Ground-state energy in 4 dimensions of matter with the Yukawa repulsion exp(−2r)/r

Identical classical particles lie in 4 dimensions at mean density 1, with the pair energy v(r) = exp(−2r)/r. Bound e₀, the infimum of the energy per particle e over all periodic configurations, with any cell and any number of particles in it.

Bounds are rounded outwards (lower ones down, upper ones up). Gaps come from the printed bounds.

The potential is a mixture of Gaussians, v = ∫ exp(−τr²) dμ with dμ = exp(−1/τ) dτ/√(πτ). Each is positive and has a positive transform, so it contributes at least the larger of 0 and [(π/τ)² − 1]/2. So split v at τ = π into the narrow part s and the wide part w, with ŵ(k) = ∫₀^π (π/τ)² exp(−π²k²/τ) dμ. Poisson summation gives
e = b + ½ Σ n s(r) + ½ Σ m ŵ(k),
where n is the mean number of partners at distance r, m ≥ 0 is the Bragg intensity at |k| > 0 (1 for each reciprocal vector of a lattice), and transforms use exp(−2πik·x). Both sums are nonnegative, as in Onsager's argument, so e₀ ≥ b = [ŵ(0) − w(0)]/2 ≈ (4.382106 − 0.60488)/2, which rounds down to 1.888613.

Crystals, with both sums taken over all shells and their tails bounded:
crystal | first two r (n) | ½ Σ n s | first two k (m) | ½ Σ m ŵ | e, at most
D₄ | 1.189 (24), 1.682 (24) | 0.0222943 | 1.189 (24), 1.682 (24) | 0.0237829 | 1.93470
A₄* | 1.094 (10), 1.34 (20) | 0.02600 | 1.156 (20), 1.636 (30) | 0.02682 | 1.94144
A₄ | 1.156 (20), 1.636 (30) | 0.02508 | 1.094 (10), 1.34 (20) | 0.02788 | 1.94158
ℤ⁴ | 1 (8), 1.414 (24) | 0.04036 | 1 (8), 1.414 (24) | 0.04378 | 1.97276

The sums can't both be small. For any radial Schwartz function g, Σ n g(r) − Σ m ĝ(k) = ĝ(0) − g(0), so g ≤ s and ĝ ≥ −ŵ give Cohn and Kumar's bound e₀ ≥ b + [ĝ(0) − g(0)]/2. One shell, the same in r and k, satisfies this identity for every cubic in x = πr² times e⁻ˣ if x² − 6x + 6 = 0 and n = m = eˣ/(x − 1). The larger root is x = 4.732, so r = 1.2273 and n = 30.42. A cubic can thus gain at most (30.42/2)(0.001302 + 0.001384), which rounds up to 0.0409. With x = πr² and y = πk², the transform takes x, x², x³ times e⁻ˣ to 2 − y, 6 − 6y + y², 24 − 36y + 12y² − y³ times e⁻ʸ. So
g = (−0.04768 + 0.01143x + 0.02865x² − 0.004728x³) e⁻ˣ has
ĝ = (0.033608 − 0.013122y − 0.028086y² + 0.004728y³) e⁻ʸ.
Interval arithmetic proves both inequalities for this pair, which gains 0.040644: e₀ ≥ 1.9292.

Optimized polynomials, verified in the same way. Gaps are relative to the correlation energy, 0.5327, by which the upper bound undercuts the 2.4674 of uncorrelated particles. The shells (uncertified) are the first with a weight over 0.001 in the relaxed optimum, the cheapest n, m ≥ 0 that obey Poisson's formula to that degree. No configuration need have them.
degree | r (n) | k (m) | lower bound | gap | seconds
3 | 1.227 (30.4) | 1.227 (30.4) | 1.92946 | 0.98% | 0.06
7 | 1.207 (26.9), 1.938 (101) | 1.206 (26.9), 1.938 (101) | 1.93242 | 0.43% | 0.09
11 | 1.204 (26.5), 1.904 (83.1) | 1.204 (26.5), 1.904 (83.1) | 1.93270 | 0.38% | 0.1
19 | 1.204 (26.4), 1.891 (76.1) | 1.204 (26.4), 1.891 (76.1) | 1.93279 | 0.36% | 0.1
31 | 1.204 (26.4), 1.89 (75.7) | 1.204 (26.4), 1.89 (75.7) | 1.93279 | 0.36% | 0.2
So 1.93279 ≤ e₀ ≤ 1.93470.

On the D₄ crystal, the slack n (s − g)/2 or m (ŵ + ĝ)/2 of the last g is shared as 4.5% at r = 1.189, 38.2% at r = 1.682, 6.6% at r = 2.06, 4.7% at k = 1.189, 38.5% at k = 1.682, 6.7% at k = 2.06 and 0.8% farther out.

With the g of degree 31, Σ n (s − g) is at most twice the gap of 0.00191 in any configuration at least as good as the best crystal here. For r ≤ 0.95, s − g ≥ 0.0073, so a particle averages at most 0.53 partners there, where an ideal gas has 4.0.